Bose–Hubbard model on the edge-centred diamond lattice at filling 1

Each site of the infinite edge-centred diamond lattice (a B site divides each bond of a diamond lattice of A sites) holds any number of bosons, n = b†b. An A site (1/3 of all) has 4 neighbours, and a B site has 2 neighbours.
H = −Σ_⟨ij⟩ K_ij + Σ u_i, with K_ij = b_i†b_j + h.c. and u = 15n(n − 1).
Bound e, the lowest energy per site at mean density ⟨n⟩ = 1.

Bounds and percentage ranges are rounded outwards (lower ends down, upper ends up). Gaps and other percentages come from the printed numbers.

Anderson's bound writes H as a sum of overlapping cluster Hamiltonians h, each at least its lowest level. A chemical potential handles the density: replacing u by v = u − 15n shifts e by −15. Each h conserves N = Σ n, so small N can be diagonalized (levels at or near the minimum are rounded down, to certified floors). For the tail of large N, h is bounded by a sum of one-site floors, since ±K_ij ≤ n_i + n_j.
A bond, from A to B, has h = −K₁₂ + ¼v₁ + ½v₂. On |0, 2⟩, |1, 1⟩, |2, 0⟩ it is [0, −√2, 0; −√2, −45/4, −√2; 0, −√2, 0]. For N = 0…2 the lowest levels are 0, −7.75, −11.59498. For whole n the floor is 3.75n² − 8.5n ≥ 3n − 8 on A and 7.5n² − 16n ≥ 3n − 11.5 on B, so h ≥ 3N − 19.5, which is at least −10.5 from N = 3 on. So e ≥ 15 + 4/3 × (−11.59498) ≥ −0.4600.

For the star of bonds around an A site, let h be 0.91u − 12.39n at the centre, plus the mean of 0.38u − 2.86n − 2.2K over its 4 neighbours. For N = 0…7 the lowest levels are 0, −12.4927, −13.4483, −14.2894, −15.0104, −15.59697, −13.9058, −11.9805. For whole n the floor is 13.65n² − 28.24n ≥ 1.8n − 16.39 on the centre and 1.425n² − 2.69n ≥ 1.8n − 3.28 on each of 4 tips, so h ≥ 1.8N − 29.51, which is at least −15.11 from N = 8 on.
For the star of bonds around a B site, let h be 0.81u − 11.61n at the centre, plus the mean of 0.045u − 0.325n − 0.9K over its 2 neighbours. For N = 0…7 the lowest levels are 0, −11.6453, −11.9029, −12.07666, −11.7002, −11.1727, −10.154, −8.9338. For whole n the floor is 12.15n² − 24.66n ≥ 1.5n − 14.01 on the centre and 0.3375n² − 0.95n ≥ 1.5n − 4.4 on each of 2 tips, so h ≥ 1.5N − 22.81, which is at least −10.81 from N = 8 on.
The stars add up to H with u replaced by u − 13.04n, so e ≥ 13.04 + 1/3 × (−15.59697) + 2/3 × (−12.07666) ≥ −0.2101.

Trial states bound e from above. The best Gutzwiller product of one-site states that was found has n = 1. On-site energy 0 and hopping 0 give e ≤ 0.0000. Products of clusters of 2 and 1 sites, holding 1/4 of the bonds, give −0.0442. Those of 4 sites, holding 9/16 of the bonds, give −0.0998. A pair gas starts from n = 1 everywhere, with energy 0. Exciting a bond to (|2, 0⟩ + |0, 2⟩)/√2 costs Δ = 30, with matrix element τ = 2. Let ψ be the square root of a distribution that excites disjoint bonds with weight y² each, y = 0.065. As ψ ≥ 0 and no off-diagonal element of H is positive, other hops can be dropped, and a bond that is excited with probability w adds at most w(Δ − 2τ/y). The monomer–dimer recursion gives w ≥ 0.0041378066. With 4/3 bonds per site that adds at most −0.17400007, so e ≤ −0.1740.

In the table, a cluster's bonds first have equal weights within a class, each with its share of its ends. Then each u, n and bond gets its own weight. The chemical potential is optimized for every entry. Sectors up to the listed N (lower for a row's smaller clusters) are certified one by one, on symmetric states, which hold the lowest level by Perron–Frobenius. A double star is a bond and every bond that touches it. A ball of radius 2 has the sites within two steps of one, and their bonds. An asterisk means that the tail's floor is reached, so a higher N could do better. Gaps from the reweighted bounds to −0.1740 are relative to T = 0.340, the size of the retained hopping energy in the pair gas.
clusters | sites | N ≤ | states in the largest sector | e ≥ (equal) | e ≥ (reweighted) | gap | seconds
bonds | 2 | 24 | 25 | −0.4600 | −0.4600 | 84% | 0.08
stars | 5, 3 | 9 | 71 | −0.2559 | −0.2101 | 11% | 0.2
double stars | 6 | 17 | 6186 | −0.2361 | −0.1898* | 4.6% | 3
balls of radius 2 | 9, 9 | 16 | 37172 | −0.2275 | −0.1867* | 3.7% | 36

For the balls of radius 2, leaving the weights of n, of u or of the bonds unoptimized gives −0.2045, −0.2201 or −0.1961. With all weights free, also making equivalent sites agree on every P(n) up to n = 4 gives −0.1797. Thus −0.1797 ≤ e ≤ −0.1740, and the Gutzwiller bound is too high by 51% to 53% of T.

With the hopping scaled by s, using reweighted double stars:
s | e ≥ | Gutzwiller e ≤ | its largest |⟨b⟩|
1/4 | −0.0113 | 0.0000 | 0
1/2 | −0.0459 | 0.0000 | 0
3/4 | −0.1048 | 0.0000 | 0
5/4 | −0.3026 (limited by the tail) | 0.0000 | 0
3/2 | −0.4451 | 0.0000 | 0
2 | −0.8303 (limited by the tail) | −0.0339 | 0.43
As e is concave in s, the true hopping energy at s = 1 is at least (−0.3026 + 0.174)/0.25 = −0.5144 and at most (−0.174 + 0.1048)/0.25 = −0.2768.